Two qubits, and two modes with transverse and anisotropic coupling

With Pauli matrices X, Y, Z and untruncated oscillators a and b, in units of a's quantum,
H = 0.25(Z₁ + Z₂) + a†a + b†b + 0.4(X₁ + X₂)(a + a†) + [(0.6(X₁ + X₂) − 0.3i(Y₁ + Y₂))b† + h.c.].
Bound the ground energy E from below, by sums of squares and by constraints on the ground state's moments.

Bounds are rounded outwards (lower ones down, upper ones up). Gaps and percentages come from the printed numbers, unless stated otherwise.

H is real and commutes with Z₁Z₂(−1)^(a†a + b†b) and the relabelling (2 → 1, 1 → 2). A Ritz state with up to 16 quanta gives E ≤ −2.13981, which is S ≈ 1.64 below the uncoupled level at −0.500. Dropping the squares A†A with A = 0.4(X₁ + X₂) + a and A†A with A = 0.6(X₁ + X₂) − 0.3i(Y₁ + Y₂) + b leaves −1.22 − 0.11(Z₁ + Z₂) − 1.04X₁X₂ − 0.18Y₁Y₂, so E ≥ −2.4400, a gap of 0.18 S.

Any other squares A†A may be dropped too, if what remains acts on the qubits alone. Letting A combine a, a†, b, b† and qubit operators of the same symmetry gives −2.1965, closing 81% of that gap. Further terms in A, the best pair first, with the runners-up in brackets:
Z₁Z₂b and Z₁Z₂b†: −2.1574, 94% closed (in their place, the pair with Y₁Y₂b would reach about −2.1604 and that with Z₁Z₂a −2.1860).
(Z₁b + Z₂b) and (Z₁b† + Z₂b†): −2.1508, 96% closed (in their place, the pair with (i(X₁Y₂b + Y₁X₂b)) would reach about −2.1527 and that with X₁X₂b −2.1572).
Z₁Z₂a and Z₁Z₂a†: −2.1487, 97% closed (in their place, the pair with Y₁Y₂a would reach about −2.1493 and that with Y₁Y₂b −2.1498).
(Z₁a + Z₂a) and (Z₁a† + Z₂a†): −2.1476, 97% closed (in their place, the pair with X₁X₂b would reach about −2.1481 and that with Y₁Y₂b −2.1481).

Pruned and rounded, such a certificate is H = R + Σ Qᵢⱼvᵢ†vⱼ, with Q positive semidefinite and given by its lower triangle:
v = (X₁ + X₂, i(Y₁ + Y₂), X₁Z₂ + Z₁X₂, i(Y₁Z₂ + Z₁Y₂), a, b, b†, Z₁b + Z₂b, Z₁Z₂b†),
Q = [0.515; −0.123, 0.17; 0.027, −0.126, 0.121; −0.012, −0.012, 0.013, 0.004; 0.4, 0, 0, 0, 1; 0.578, −0.228, 0.072, −0.018, 0, 0.954; 0.006, 0.035, −0.035, −0.004, 0, 0, 0.013; −0.001, 0.005, 0.005, −0.001, 0, 0, 0, 0.01; −0.004, −0.035, 0.035, 0.006, 0, 0, −0.01, 0, 0.013].
Expanding reproduces H's terms with oscillators, here up to adjoints and relabelling:
X₁a: 0.4
X₁b: 0.578 + 0.006 + 0.005 + 0.005 + 0.006 = 0.6
iY₁b: 0.001 + 0.228 + 0.035 + 0.035 + 0.001 = 0.3
a†a: 1
b†b: 0.954 + 0.013 + 2·0.01 + 0.013 = 1
X₁Z₂b: −0.001 − 0.035 + 0.072 − 0.035 − 0.001 = 0
iY₁Z₂b: −0.004 − 0.005 − 0.005 + 0.018 − 0.004 = 0
Z₁Z₂b†b: −2·0.01 + 2·0.01 = 0
What remains is R = −1.646 − 0.534(X₁X₂ + Y₁Y₂) − 0.532Z₁Z₂, whose lowest eigenvalue gives E ≥ −2.182. This short version closes 86% of the first gap.

Allowing every A that is linear in the oscillators is the same as minimizing ⟨H⟩ over moments of degree 2 with all ⟨A†A⟩ ≥ 0, and gives −2.1457. An eigenstate also has ⟨[H, O]⟩ = 0, which that optimum violates. Of the most violated cases, these four gain most, with shares from unrounded bounds:
[H, X₁b] = −0.6 − 0.3Z₁ − 0.6X₁X₂ + 0.3iX₁Y₂ − X₁b + 0.5iY₁b + 0.6(Z₁b² − Z₁b†b) has the mean 0.028. Imposed alone, it closes 9.3% of what is left.
[H, X₁a] = −0.4 − 0.4X₁X₂ − X₁a + 0.5iY₁a + 0.6(Z₁ab − Z₁b†a) has the mean 0.013. Imposed alone, it closes 2.5% of what is left.
[H, X₁Z₂b] = −0.6Z₂ + 0.3(X₁X₂ − Z₁Z₂) − 0.6iX₁Y₂ − X₁Z₂b + 0.5iY₁Z₂b − 0.8i(X₁Y₂ab + X₁Y₂a†b) − 0.6(X₁X₂b² − X₁X₂b†b − Z₁Z₂b² + Z₁Z₂b†b) − 1.2i(X₁Y₂b² + X₁Y₂b†b) has the mean −0.011. Imposed alone, it closes under 1% of what is left.
[H, iY₁Z₂b] = −0.3Z₂ + 0.3iY₁X₂ + 0.6(Y₁Y₂ − Z₁Z₂) + 0.5X₁Z₂b − iY₁Z₂b + 0.8(Y₁Y₂ab + Y₁Y₂a†b − Z₁Z₂ab − Z₁Z₂a†b) − 0.6i(Y₁X₂b² − Y₁X₂b†b) + 1.2(Y₁Y₂b² + Y₁Y₂b†b − Z₁Z₂b² − Z₁Z₂b†b) has the mean 0.027. Imposed alone, it closes under 1% of what is left.
A ground state has ⟨O†[H, O]⟩ ≥ 0 as well, since O cannot lower its energy. The cases that limit the fourth moments are
O = a²: ⟨0.8(X₁a†²a + X₂a†²a) + 2a†²a²⟩ ≤ 0.
O = ab: ⟨0.6(X₁a†b†a + X₂a†b†a) − 0.3i(Y₁a†b†a + Y₂a†b†a) + 0.4(X₁a†b†b + X₂a†b†b) + 2a†b†ab⟩ ≤ 0.
O = b²: ⟨1.2(X₁b†²b + X₂b†²b) − 0.6i(Y₁b†²b + Y₂b†²b) + 2b†²b²⟩ ≤ 0.

In the table O runs over the products whose commutator fits the degree, and ⟨Oᵢ†[H, Oⱼ]⟩ is a positive matrix. A row keeps the bound from a subset of its constraints if that came out higher.
constraints | moments | lower bound | gap/S | time
degree 2: squares | 46 | −2.1457 | 0.0036 | 20 ms
and [H, O] | 46 | −2.1441 | 0.0026 | 20 ms
and O†[H, O] | 46 | −2.1441 | 0.0026 | 50 ms
degree 4: squares alone | 197 | −2.1457 | 0.0036 | 0.2 s
and O†[H, O] for O = a², ab, b² | 197 | −2.14015 | 2.1e-4 | 0.2 s
and [H, O] | 197 | −2.14004 | 1.4e-4 | 0.2 s
and O†[H, O] | 197 | −2.14004* | 1.4e-4 | 0.6 s
*Proved, but the solver was too inaccurate to tell whether these constraints give more.
Squares of degree 4 alone gain nothing, as their quartic terms cannot cancel. The solver's residuals are bounded with the ground state's ‖aᵏψ‖ ≤ 0.8ᵏ and ‖bᵏψ‖ ≤ 1.8ᵏ, which follow from taking those powers for O. Maximizing ⟨H⟩ under the last row's constraints gives E ≤ −2.1372 with no trial state.

With ⟨H⟩ held below the Ritz bound, the sixth row encloses these moments of the equal mixture of ground states:
moment | first row's optimum (uncertified) | proved
⟨Z₁⟩ | −0.085 | [−0.081, −0.077]
⟨X₁a⟩ | −0.778 | [−0.779, −0.777]
⟨X₁b⟩ | −1.166 | [−1.170, −1.167]
⟨iY₁b⟩ | −0.079 | [−0.074, −0.070]
⟨a²⟩ | 0.623 | [0.621, 0.624]
⟨a†a⟩ | 0.619 | [0.617, 0.620]
⟨b†b⟩ | 1.416 | [1.414, 1.419]